Eight s and d bosons between the U(5), O(6) and SU(3) limits: the lowest L = 8 level

In the interacting boson model of a nucleus, eight bosons occupy one s and five d states. With n_d the number of d bosons, d̃_m = (−1)^m d_(−m) and T_k = [d† × d̃] coupled to rank k,
H = 65 n_d − Q·Q, Q = d†s + s†d̃ − 0.8 (√7/2) T₂,
in units of the quadrupole strength. Bound E, the lowest energy with angular momentum L = 8.

After allowing for any numerical error, bounds are rounded outwards (lower ones down, upper ones up), and gaps come from the printed numbers. In the pair matrices, diagonal elements are rounded down, and the others away from zero.

Q = 0.2 Q′ + 0.8 Q″ mixes generators of O(6) and SU(3), so Q·Q = 0.2 Q′·Q′ + 0.8 Q″·Q″ − 0.28 T₂·T₂. In the labels σ of O(6) and τ of O(5), Q′·Q′ = σ(σ + 4) − τ(τ + 3), while Q″·Q″ = C/2 − 3L(L + 1)/8 with the SU(3) Casimir C = λ² + μ² + λμ + 3λ + 3μ, and T₂·T₂ = [4n_d(n_d + 5) − 4τ(τ + 3) + L(L + 1)]/14. So at L = 8, H = f − 0.2 σ(σ + 4) − 0.4 C, with f = 65.4 n_d + 0.08 n_d² + 0.12 τ(τ + 3) + 23.04, and E is at least the sum of the parts' minima. This L allows τ = 4, 5, 6, 7, 8 with n_d = τ, τ + 2, …, and f is least at n_d = 4, τ = 4. With σ ≤ 8 and C ≤ 16·19 (at λ = 16, μ = 0), E ≥ 289.28 − 19.2 − 121.6 ≥ 148.48. The first two parts both conserve τ, and together are tridiagonal in n_d, since σ(σ + 4) = 8·12 − P†P with P = d̃·d̃ − s². At τ = 4 the diagonal is (272.48, 408.08, 547.52) and the off-diagonal −0.2·(√312, √120), with no eigenvalue below 272.38. Next, τ = 5 has none below 338.78, τ = 6 none below 405.98 and τ = 7 none below 473.96, nor does the remaining τ. So E ≥ 272.38 − 121.6 ≥ 150.78.

H is also a sum over 28 pairs, once one-body terms are shared among 7 partners. On the pair states (s², d²) of spin 0, (sd, d²) of spin 2 and d² of spin 4, the pair Hamiltonian, rounded so that its lowest eigenvalues can only fall, is [−1.4286, −4.4722; −4.4722, 15.7257], [6.2685, 2.9934; 2.9934, 18.4457] and 17.3257, with lowest eigenvalues ≥ −2.5246, 5.5724 and 17.3257. So E ≥ 28·(−2.5246) ≥ −70.69. Fixing ⟨L·L⟩ = 72 gives 88.19.

Squares of one-body operators can't be negative, so they can be subtracted from H first, as can any multiple of L·L − 72, which vanishes in this sector. The best choice, rounded, is O₁†·O₁ + 1.94 (L·L − 72), with O₁ = −0.3 d†s + s†d̃. The pair matrices become [3.4314, −3.1305; −3.1305, 40.3828], [8.2971, 2.9934; 2.9934, 31.4628] and 3.1828, with lowest eigenvalues ≥ 3.168, 7.9165 and 3.1828. So E ≥ 28·3.168 ≥ 88.70. Unrounded, the bound is 88.84. Reoptimized, it falls to 88.19 without the squares of rank 2, while any other one kind can be left out to these digits.

The lowest L = 8 states of the three symmetry limits, and diagonalization (32 states), give upper bounds. The relaxations' moments are uncertified.
source | bound on E | ⟨n_d⟩ | ⟨n_d²⟩ | ⟨Q·Q⟩
U(5) vibrator | ≤ 195.69 | 4.00 | 16.00 | 64.32
O(6) γ-soft rotor | ≤ 223.79 | 4.67 | 22.75 | 79.55
SU(3) rotor | ≤ 268.01 | 5.78 | 34.60 | 107.55
diagonalization | ≤ 187.21 | 4.13 | 17.18 | 80.96
with squares (20 ms) | ≥ 88.84 | 2.21 | 17.68 | 54.84
pairs and L·L (20 ms) | ≥ 88.19 | 2.28 | 18.24 | 60.00
So 150.78 ≤ E ≤ 187.21, with the lower bound from the tridiagonal matrices. Relative to the quadrupole energy 80.96, the gaps are 48% for the separate Casimirs, 45% for the tridiagonal bound, 122% for pairs with ⟨L·L⟩ fixed and 122% with squares. Those last two fix only the mean of L·L, and mixing 9/34 of the true L = 16 level into the L = 0 one meets that at the energy (9/34)·485.12 + (25/34)·(−45.14) ≈ 95.22, which no positivity condition could exclude.

Two lower bounds and the upper bound, for even L up to 8:
L | tridiagonal | with squares | E ≤
0 | −129.78 | −45.19 | −45.14
2 | −64.71 | −34.47 | 7.26
4 | 3.75 | −9.30 | 63.20
6 | 75.58 | 31.33 | 123.13
8 | 150.78 | 88.84 | 187.21
E(2) − E(0) lies between 10.67 and 52.45, and the ratio [E(4) − E(0)]/[E(2) − E(0)] between 0.93 and 10.16.